Onsager's lower bound for Kr²³⁺

Kr²³⁺ (aluminium-like krypton) has 13 electrons and a fixed nucleus, with H = Σᵢ(−½∇ᵢ² − 36/rᵢ) + W (continuum, nonrelativistic, atomic units), where W sums 1/rᵢⱼ over 78 pairs. Bound its lowest energy E by replacing W with a one-electron potential.

Bounds are rounded outwards (lower ones down, upper ones up). Gaps and percentages come from the printed numbers.

The Hartree–Fock determinant [Ne] 3s² 3p ²P° gives E ≤ −2415.1. Its repulsion, 366.6, is a spherical Hartree energy of 429.3 less X = 62.7 for exchange and self-interaction. Dropping W leaves hydrogenic shells with 2, 8 and 3 electrons, so E ≥ −36²(2/2 + 8/8 + 3/18) = −2808.0.

Smear each electron into a unit cloud ∝ exp(−|x − xᵢ|²/s²). By Newton's theorem two clouds repel by at most 1/rᵢⱼ, and the 13 clouds minus any screening charge σ have positive Coulomb energy, a square that we drop. If σ is a sum of Gaussians with charges q and radii a,

W ≥ Σᵢu(rᵢ) − D,  u(r) = Σq erf(r/√(a² + s²))/r − 1/(√(2π)s),  D = ΣΣqq′/√(π(a² + a′²)).

The electrons are now independent, so E is at least the sum of the 13 lowest levels of −½∇² − 36/r + u, less D. One Gaussian, with q = 11.7, a = 0.15 and s = 0.068, makes u = 11.7 erf(r/√0.027124)/r − 1/(0.068√(2π)) and D = 11.7²/(0.15√(2π)) ≤ 364.08. Sturm counts bound the levels from below, per electron: 1s² −575.87, 2s² −109.43, 2p⁶ −104.68, 3s² −45.80, 3p −43.89, so E ≥ −2134.17 − 364.08 ≥ −2498.3.

Mean radii run from 0.042 to 0.46, so let each electron take, at each r, the allowed s that makes u largest. Each row refits the parameters (the first four rows start from the later ones), and its gap is measured from −2415.1.

Gaussians in σ | total charge | allowed widths | E ≥ | gap | gap/X | seconds
1 | 11.7 | 0.068 | −2498.3 | 83.2 | 1.33 | 0.9
3 | 12.9 | 0.065 | −2493.7 | 78.6 | 1.25 | 0.7
3 | 12.97 | 0.049, 0.11 | −2479.7 | 64.6 | 1.03 | 0.8
3 | 13.1 | 0.039, 0.072, 0.16 | −2474.4 | 59.3 | 0.946 | 0.8
1 | 11.1 | all | −2480.5 | 65.4 | 1.04 | 0.5
2 | 12.3 | all | −2470.9 | 55.8 | 0.890 | 0.6
3 | 13 | all | −2469.6 | 54.5 | 0.869 | 2

Of the first row's gap, more Gaussians alone remove 5.5%, free widths alone 21%, and both 34%.

With the single width 0.065, (q, a) = (1.5, 0.069), (7.3, 0.14), (4.1, 0.36) gives D ≤ 369.03 and, per electron, the lower bounds 1s² −573.28, 2s² −109.53, 2p⁶ −104.58, 3s² −44.48, 3p −42.57, so E ≥ −2124.63 − 369.03 ≥ −2493.7.

The last row's (q, a) = (1.8, 0.043), (6.6, 0.13), (4.6, 0.37) gives D ≤ 396.89 (the unrounded sum of self-energies near 30.1, 134, 22.8 and cross terms near 97.9, 25.1, 87.4). At a few radii, with one term for each Gaussian and the smeared electron's self-energy last, adding the terms as rounded:

r | best s | u(r) | screened charge 36 − ru
0.02 | 0.030 | 37 + 55 + 14 − 13 = 93 | 34.1
0.05 | 0.037 | 28.3 + 52.7 + 13.9 − 10.8 = 84.1 | 31.8
0.1 | 0.055 | 17.2 + 45.1 + 13.6 − 7.3 = 68.6 | 29.1
0.2 | 0.093 | 8.9 + 30.5 + 12.5 − 4.3 = 47.6 | 26.5
0.5 | 0.24 | 3.59 + 13.07 + 8.20 − 1.66 = 23.20 | 24.4
1 | 0.50 | 1.79 + 6.56 + 4.49 − 0.80 = 12.04 | 24.0

Its lowest levels, beside those of the bare nucleus:

subshell | electrons | −36²/2n² | level ≥ | running sum
1s | 2 | −648 | −561.60 | −1123.20
2s | 2 | −162 | −107.61 | −1338.42
2p | 6 | −162 | −102.27 | −1952.04
3s | 2 | −72.0 | −40.84 | −2033.72
3p | 1 | −72.0 | −38.97 | −2072.69

So E ≥ −2072.69 − 396.89 ≥ −2469.6, and the gap of 54.5 is 2.3% of the upper bound's size and 15% of the repulsion. Deleting each Gaussian in turn, without refitting, costs 26, 135 and 23.

Evaluating each step in the determinant splits the gap (uncertified):

source | first row | last row
smearing | 41.7 | 25.1
square: clouds about their spherical mean | 35.8 | 28.8
square: that mean minus σ | 4.4 | 0.1
the rest: orbital relaxation, mesh and rounding | 1.3 | 0.5

The hole energy, u minus the potential of σ, stands in for exchange. Per electron:

orbital | ⟨r⟩ | s there | exchange | hole energy | ratio
1s | 0.042 | 0.035 | −12.2 | −18.3 | 1.5
2s | 0.18 | 0.085 | −4.38 | −7.62 | 1.7
2p | 0.16 | 0.076 | −4.21 | −8.62 | 2.0
3s | 0.46 | 0.22 | −1.39 | −3.22 | 2.3
3p | 0.44 | 0.21 | −1.50 | −3.40 | 2.3

Summed over the determinant's electrons, hole energies overshoot exchange by 12, 33 and 5.6 in shells n = 1, 2 and 3. The gap is 1.4 times the 3p orbital's binding energy, 38.1.